A quantum dot of six unit cubes in two layers

Layer 1:
· A ·
B C ·
D · ·

Layer 2:
· · ·
· E F
· · ·

Layers are stacked along z, with x to the right and y up the page. Bound the lowest eigenvalue λ of the continuum −∇² in the union of A to F, with ψ = 0 on its surface. Which shared faces matter most to the lower bound?

Bounds are rounded outwards (lower ones down, upper ones up). Gaps and losses come from the printed bounds.

Enlarging the dot lowers λ, so the enclosing 3×3×2 box gives λ ≥ π²(1/9 + 1/9 + 1/4) ≥ 4.660. The ball of the same volume 6, with a radius just under 1.1273, lies lower too (Faber–Krahn), so λ ≥ π²/1.1273² ≥ 7.766. Along a wall-to-wall chord of length ℓ, the kinetic energy is at least π²/ℓ² per unit probability. Summed over the axis-parallel chords through a point, 1/ℓ² is 1/4 + 1/4 + 1/4 = 3/4 in C; 1/4 + 1/4 + 1 = 3/2 in B and E; 1/4 + 1 + 1 = 9/4 in A, D and F. So λ ≥ 3π²/4 ≥ 7.402.

A plane section, which costs at least its own lowest level (certified separately), can replace two of the chords. Each cube then pays for its section and for the chord normal to it.

normal | sections and their lower bounds | a cheapest cube | λ ≥
x | ACE 9.58; BD 12.33; F 19.73 | C: 9.58 + π²/4 | 12.04
y | BCEF 8.58; A, D 19.73 | B: 8.58 + π²/4 | 11.04
z | ABCD 8.58; EF 12.33 | C: 8.58 + π²/4 | 11.04

The inscribed 1×2×1 box AC gives λ ≤ 9π²/4 ≤ 22.21. A better trial state mixes the normalized ground states of four boxes, each extended by zero: u₁ on AC (1×2×1, level 22.21), u₂ on BC (2×1×1, level 22.21), u₃ on BD (1×2×1, level 22.21) and u₄ on CE (1×1×2, level 22.21). Where they overlap, (∫uᵢuⱼ, ∫∇uᵢ·∇uⱼ) is (0.360, 5.34) for u₁u₂, u₁u₄, u₂u₃ and u₂u₄. These are rounded to the safe side, and ψ = 9u₁ + 10u₂ + 5u₃ + 9u₄ has ∫ψ² ≥ 510.92 and ∫|∇ψ|² ≤ 9695.75, so λ ≤ 18.98.

Hersch's method gives each shared face its own number p, and adds p∫ψ² over that face to the energy on one side and −p∫ψ² on the other, which changes nothing in total. Each cube then separates into intervals with these Robin coefficients at their ends (∞ at walls), and λ is at least the lowest cube's level. The table gives each interval's two coefficients and its ground state, with rounded constants and coordinates measured within the cube, and adds up the exact levels, each rounded down.

cube | x ends: ground state | y | z | level ≥
A | (∞, ∞): sin(πx) | (−2.3, ∞): sinh(2.25(1−y)) | (∞, ∞): sin(πz) | 9.86 − 5.06 + 9.86 = 14.66
B | (∞, −1.3): sinh(0.978x) | (2.3, ∞): sin(2.35(1−y)) | (∞, ∞): sin(πz) | −0.96 + 5.50 + 9.86 = 14.40
C | (1.3, ∞): sin(2.12(1−x)) | (∞, 2.3): sin(2.35y) | (∞, 1.3): sin(2.12z) | 4.49 + 5.50 + 4.49 = 14.48
D | (∞, ∞): sin(πx) | (∞, −2.3): sinh(2.25y) | (∞, ∞): sin(πz) | 9.86 − 5.06 + 9.86 = 14.66
E | (∞, 2.3): sin(2.35x) | (∞, ∞): sin(πy) | (−1.3, ∞): sinh(0.978(1−z)) | 5.50 + 9.86 − 0.96 = 14.40
F | (−2.3, ∞): sinh(2.25(1−x)) | (∞, ∞): sin(πy) | (∞, ∞): sin(πz) | −5.06 + 9.86 + 9.86 = 14.66

Hence λ ≥ 14.40, set by B and E, which beats the planes' 12.04. Subdividing tightens this. Each row below uses the optimal p on its grid for the lower bound, and Rayleigh–Ritz with piecewise triquadratic functions for the upper one. Graded parts grow as 1:3:5 from both ends.

parts per side | numbers p | functions | lower | upper | gap/upper | time
1 | 5 | 11 | 14.49 | 17.03 | 15% | 10 ms
2 equal | 92 | 207 | 15.27 | 16.70 | 8.6% | 30 ms
4 equal | 944 | 2303 | 15.86 | 16.53 | 4.1% | 0.2 s
4 graded | 944 | 2303 | 16.02 | 16.49 | 2.9% | 0.2 s
6 graded | 3420 | 8591 | 16.22 | 16.46 | 1.5% | 1.0 s

The undivided cubes give 14.49 with optimal p. Here one face at a time is held at p = 0, a plain Neumann cut, and the others are re-optimized.

face | size of its best p | λ ≥ | loss
A–C | 2.34 | 12.65 | 1.84
B–C or C–E | 1.29 | 13.16 | 1.33
B–D or E–F | 2.34 | 13.75 | 0.74